Slicing a valley into transverse oscillators

(a) A particle in two dimensions has H = −∇² + V with V = x⁴/2 − x³/2 + 4x⁴y² (ħ²/2m = 1). E₀ is its lowest energy. Bound E₀ from below by solving for y at fixed x, and from above by a trial state.
(b) As in (a), with V = x⁴ − x³/2 + 4x⁴y².

Bounds are rounded outwards (lower ones down, upper ones up). Gaps and percentages come from the rounded numbers as printed.

(a) At fixed x the y oscillator has energy at least 2x². So E₀ is at least the lowest level of a particle on the line, for which now V = x⁴/2 − x³/2 + 2x². For real W(x), integrating ‖ψ′ + Wψ‖² by parts gives H = A†A + U, with A = d/dx + W and U = V + W′ − W². As A†A ≥ 0, E₀ ≥ inf U, and a number lies under U if the difference can be written with no negative term.

With W = ax, U = x⁴/2 − x³/2 + (2 − a²)x² + a, and inf U is largest near a = 1.38. For W = 4x/3,
  W′ = 4/3 and W² = 16x²/9
  U = x⁴/2 − x³/2 + 2x²/9 + 4/3
  U − 4/3 = x⁴/2 − x³/2 + 2x²/9 = (1/2)x²(x − 1/2)² + 7x²/72 ≥ 0
so E₀ ≥ 4/3 > 1.33.

With W = kx² + bx + a, U = (1/2 − k²)x⁴ − (2bk + 1/2)x³ + (−2ak − b² + 2)x² + (2k − 2ab)x + b − a², and inf U is largest near a = −0.0910, b = 1.51 and k = −0.110. For W = −x²/12 + 3x/2 − 1/12,
  W′ = 3/2 − x/6 and W² = x⁴/144 − x³/4 + 163x²/72 − x/4 + 1/144
  U = 71x⁴/144 − x³/4 − 19x²/72 + x/12 + 215/144
  U − 43/30 = (71/144)(x² − 18x/71 − 1/3)² + 127x²/3834 + 2/405 ≥ 0
so E₀ ≥ 43/30 > 1.43.

Upper bound, in the plane. Under ψ², let x and y be independent Gaussians with variances α and β, and means x₀ and 0. The Gaussian has ⟨H⟩ = 1/(4α) + 1/(4β) + x₀⁴/2 − x₀³/2 + 3x₀²α − 3x₀α/2 + 3α²/2 + β(4x₀⁴ + 24x₀²α + 12α²), and α = 1/4, β = 1/2 and x₀ = 0 give E₀ ≤ 1 + 1/2 + 3/32 + 3/8 = 63/32 < 1.97.

So 1.43 ≤ E₀ ≤ 1.97, a gap of 30% of the zero-point energy (1.83). Numerically (uncertified) E₀ ≈ 1.778. On the same scale the lower bounds 1.33 and 1.43 miss it by 24% and 19%, and the upper by 10%. The problem on the line has its level near 1.546, so slicing causes 67% of the best lower bound's miss.

(b) At fixed x the y oscillator has energy at least 2x². So E₀ is at least the lowest level of a particle on the line, for which now V = x⁴ − x³/2 + 2x².

With W = ax, U = x⁴ − x³/2 + (2 − a²)x² + a, and inf U is largest near a = 1.49. For W = 3x/2,
  W′ = 3/2 and W² = 9x²/4
  U = x⁴ − x³/2 − x²/4 + 3/2
  U − 17/12 = x⁴ − x³/2 − x²/4 + 1/12 = (x² − x/4 − 1/4)² + (3/16)(x − 1/3)² ≥ 0
so E₀ ≥ 17/12 > 1.41.

Upper bound, in the plane. The Gaussian has ⟨H⟩ = 1/(4α) + 1/(4β) + x₀⁴ − x₀³/2 + 6x₀²α − 3x₀α/2 + 3α² + β(4x₀⁴ + 24x₀²α + 12α²), and α = 1/4, β = 1/2 and x₀ = 0 give E₀ ≤ 1 + 1/2 + 3/16 + 3/8 = 33/16 < 2.07.

So 1.41 ≤ E₀ ≤ 2.07, a gap of 35% of the zero-point energy (1.89). Numerically (uncertified) E₀ ≈ 1.888. On the same scale the lower bound misses it by 25%, and the upper by 9.6%. The problem on the line has its level near 1.666, so slicing causes 46% of the best lower bound's miss.